Twelve impenetrable particles of unequal masses

Point particles of masses 3, 4, 6, 3, 6, 1, 2, 2, 6, 3, 1 and 6 keep that order in a hard box of length 1. H = −Σ(1/mᵢ)∂ᵢ², and ψ vanishes at every contact, so this is a billiard in a 12-simplex. Bound its ground energy E, in units of π².

Bounds are rounded outwards (lower ones down, upper ones up). Percentages come from the printed bounds.

Equal masses m are free fermions with E = 650/m, and adding mass lowers E, so 325/3 ≤ E ≤ 650.

Let s₀, …, s₁₂ be the gaps. Their product φ is positive, and its local energy Hφ/φ, whose minimum is a lower bound (Barta), is 2/(3s₀s₁) + 1/(2s₁s₂) + 1/(3s₂s₃) + 2/(3s₃s₄) + 1/(3s₄s₅) + 2/(s₅s₆) + 1/(s₆s₇) + 1/(s₇s₈) + 1/(3s₈s₉) + 2/(3s₉s₁₀) + 2/(s₁₀s₁₁) + 1/(3s₁₁s₁₂). Apply AM–GM with the weights (6, 4, 3, 5, 2, 8, 4, 6, 3, 4, 7, 4)/56. The resulting monomial is least at s = (6, 10, 7, 8, 7, 10, 12, 10, 9, 7, 11, 11, 4)/112, so π²E ≥ 8×56³/(4⁴·6⁶·7²⁸·8²⁰·9⁹·10³⁰·11²²·12²⁴·15⁵·16⁴·18¹²·24⁴)^(1/56), or E ≥ 145.4.

Dropping the kinetic energy of every (k + 1)-th particle turns it into a wall that may stand anywhere. A block between walls costs e/length², and by Hölder the blocks together cost at least (Σ∛e)³. Unequal blocks are triangles and tetrahedra, certified by finite elements. Their e and all cube roots are rounded down.

k | frozen particles | blocks' masses and e | cost
1 | 1, 3, 5, 7, 9, 11 | (4) 1/4; (3) 1/3; (1) 1; (2) 1/2; (3) 1/3; (6) 1/6 | (0.629 + 0.693 + 1 + 0.793 + 0.693 + 0.550)³ ≥ 82.76
1 | 2, 4, 6, 8, 10, 12 | (3) 1/3; (6) 1/6; (6) 1/6; (2) 1/2; (6) 1/6; (1) 1 | (0.693 + 0.550 + 0.550 + 0.793 + 0.550 + 1)³ ≥ 70.75
2 | 1, 4, 7, 10 | (4, 6) 1.031; (6, 1) 2.475; (2, 6) 1.555; (1, 6) 2.475 | (1.010 + 1.352 + 1.158 + 1.352)³ ≥ 115.6
2 | 2, 5, 8, 11 | (3) 1/3; (6, 3) 1.214; (1, 2) 3.643; (6, 3) 1.214; (6) 1/6 | (0.693 + 1.066 + 1.538 + 1.066 + 0.550)³ ≥ 118.5
2 | 3, 6, 9, 12 | (3, 4) 1.450; (3, 6) 1.214; (2, 2) 5/2; (3, 1) 3.111 | (1.131 + 1.066 + 1.357 + 1.459)³ ≥ 125.9
3 | 1, 5, 9 | (4, 6, 3) 3.506; (1, 2, 2) 9.163; (3, 1, 6) 5.925 | (1.519 + 2.092 + 1.809)³ ≥ 159.2
3 | 2, 6, 10 | (3) 1/3; (6, 3, 6) 2.964; (2, 2, 6) 5.063; (1, 6) 2.475 | (0.693 + 1.436 + 1.717 + 1.352)³ ≥ 140.4
3 | 3, 7, 11 | (3, 4) 1.450; (3, 6, 1) 6.416; (2, 6, 3) 4.622; (6) 1/6 | (1.131 + 1.858 + 1.665 + 0.550)³ ≥ 140.9
3 | 4, 8, 12 | (3, 4, 6) 3.419; (6, 1, 2) 6.729; (6, 3, 1) 6.090 | (1.506 + 1.887 + 1.826)³ ≥ 142.1

Each particle moves in k of its k + 1 rows, so E ≥ 82.76 + 70.75 ≥ 153.5, E ≥ (115.6 + 118.5 + 125.9)/2 ≥ 180.0 and E ≥ (159.2 + 140.4 + 140.9 + 142.1)/3 ≥ 194.2. From above, try Πsᵃ, with a power a for each gap.

gap | adjacent Σ1/m | a | Σ(1/m)/(2a − 1) | mean s
s₀ | 1/3 | 5/4 | 2/9 | 3.5/51.5 = 0.068
s₁ | 1/3 + 1/4 = 7/12 | 3/2 | 7/24 | 4/51.5 = 0.078
s₂ | 1/4 + 1/6 = 5/12 | 5/4 | 5/18 | 3.5/51.5 = 0.068
s₃ | 1/6 + 1/3 = 1/2 | 5/4 | 1/3 | 3.5/51.5 = 0.068
s₄ | 1/3 + 1/6 = 1/2 | 5/4 | 1/3 | 3.5/51.5 = 0.068
s₅ | 1/6 + 1 = 7/6 | 7/4 | 7/15 | 4.5/51.5 = 0.087
s₆ | 1 + 1/2 = 3/2 | 2 | 1/2 | 5/51.5 = 0.097
s₇ | 1/2 + 1/2 = 1 | 7/4 | 2/5 | 4.5/51.5 = 0.087
s₈ | 1/2 + 1/6 = 2/3 | 3/2 | 1/3 | 4/51.5 = 0.078
s₉ | 1/6 + 1/3 = 1/2 | 5/4 | 1/3 | 3.5/51.5 = 0.068
s₁₀ | 1/3 + 1 = 4/3 | 7/4 | 8/15 | 4.5/51.5 = 0.087
s₁₁ | 1 + 1/6 = 7/6 | 7/4 | 7/15 | 4.5/51.5 = 0.087
s₁₂ | 1/6 | 1 | 1/6 | 3/51.5 = 0.058

With Σ(2a + 1) = 51.5 and the fourth column's sum, Dirichlet's integral gives π²E ≤ 50.5×49.5×(559/120)/4. A polynomial factor improves on it:

degree | terms | E ≤ | excess over 194.2 | time
0 | 1 | 295.0 | 52% | 9 ms
1 | 13 | 289.9 | 49% | 10 ms
2 | 91 | 268.3 | 38% | 20 ms
3 | 455 | 261.5 | 35% | 0.7 s

So 194.2 ≤ E ≤ 261.5, where the lower bound is that of k = 3. The last trial state has the mean gaps (0.061, 0.073, 0.065, 0.069, 0.069, 0.091, 0.101, 0.088, 0.077, 0.070, 0.095, 0.091, 0.050).